Temple and Schur bounds for Cu₅ as a fan of 3 triangles

All 5 sites are Cu²⁺ (s = 1/2). H = Σ J Sᵢ·Sⱼ over 7 bonds (model values, cm⁻¹):
J = 60 on 1–2
J = 44 on 4–5
J = 40 on 1–5, 2–3, 3–5
J = 35 on 2–5
J = −12 on 3–4
Bound E(S), the lowest energy of total spin S, and find the ground state's spin.

Bounds are rounded outwards (lower ones down, upper ones up), and the squared elements w and the terms of Schur's sum are rounded up. Errors and differences come from the printed numbers.

With S(…) summing spins, H is H₀ = 40 S(1,3)·S₂ + 40 S(1,2,3,4)·S₅ plus V = 20 S₁·S₂ − 5 S₂·S₅ − 12 S₃·S₄ + 4 S₄·S₅. If S(1,3), S(1,2,3) and S(1,2,3,4) have spins a, b and c, H₀ has Kambe's levels ε = −20 a(a+1) + 20 b(b+1) − 20 c(c+1) + 20 S(S+1) − 30. Piece by piece,
  20 S₁·S₂ ≥ −20×(1/2)×(1/2 + 1) = −15
  −5 S₂·S₅ ≥ −5×(1/2)×(1/2) = −1.25
  −12 S₃·S₄ ≥ −12×(1/2)×(1/2) = −3
  4 S₄·S₅ ≥ −4×(1/2)×(1/2 + 1) = −3
So V ≥ −15 − 1.25 − 3 − 3 = −22.25.

By Weyl, a sector's nth level is at least its nth ε − 22.25; ρ is this bound for n = 2. Its first Kambe state has ⟨H⟩ = η ≥ E, where each bond of V adds J × projection factors × the dot product of the groups it joins. V's squared elements w to other states follow from 6j symbols, and only nonzero ones are listed. Temple gives E ≥ η − Σw/(ρ − η) if η < ρ. The Schur complement gives E ≥ L if L < ρ and Σ w/(ε − 22.25 − L) ≤ η − L.

S = 1/2, 5 multiplets: (a, b, c) = (1, 1/2, 1) at ε = −80, (1, 1/2, 0) at −40, (0, 1/2, 1) at −40, (1, 3/2, 1) at −20, …
  η = −80 + 20×(1/2)×(−1) − 5×(−1/6)×(−1) − 12×(2/3)×(1/4) + 4×(1/2)×(−1) = −569/6, between −94.834 and −94.833, and ρ = −62.25.
  To (1, 1/2, 0) at −40: w = (−5 + 3×4)²×1/48 < 1.021
  To (0, 1/2, 1) at −40: w = (3×20 + 12)²×1/48 = 108
  To (1, 3/2, 1) at −20: w = (−5 − 12)²×1/18 < 16.06
  Temple: E ≥ −94.834 − 125.081/32.583 ≥ −98.68.
  Schur: L = −98.16 works, as 1.021/35.91 + 108/35.91 + 16.06/55.91 ≤ 0.029 + 3.008 + 0.288 = 3.325 ≤ 3.326.

S = 3/2, 4 multiplets: (a, b, c) = (1, 3/2, 2) at ε = −40, (1, 1/2, 1) at −20, (0, 1/2, 1) at 20, (1, 3/2, 1) at 40.
  η = −40 + 20×(1/2)×(1/2) − 5×(1/4)×(−3/2) − 12×(1/3)×(3/4) + 4×(1/4)×(−3/2) = −37.625, and ρ = −42.25.
  To (1, 1/2, 1) at −20: w = 5²×5/24 < 5.209
  To (1, 3/2, 1) at 40: w = (−5 − 3×4)²×5/192 < 7.527
  Temple fails, as η ≥ ρ.
  Schur: L = −43.21 works, as 5.209/0.96 + 7.527/60.96 ≤ 5.427 + 0.124 = 5.551 ≤ 5.585.

Diagonalization certifies −96.8534 ≤ E(1/2) ≤ −96.8533. Errors from that upper end, relative to η − E ≈ −94.833 + 96.8533 = 2.0203, with Schur and Ritz keeping the lowest Kambe states exactly:
  Weyl: ≥ −102.25 (267%)
  Temple: ≥ −98.68 (90%)
  1 state: ≥ −98.16 (65%), ≤ −94.833 (100%)
  3 states: ≥ −96.926 (3.6%), ≤ −96.73 (6.1%)
  4 states: ≥ −96.8551 (0.089%), ≤ −96.8474 (0.29%)
Second-order perturbation theory, −94.833 − 1.021/40 − 108/40 − 16.06/60 ≈ −97.83, is too low by 48% of η − E.

For other spins Weyl gives E(5/2) ≥ 37.75 from (1, 3/2, 2). So S = 1/2 is lowest, by between −43.21 + 96.8533 = 53.6433 and −37.625 + 96.8534 = 59.2284 cm⁻¹.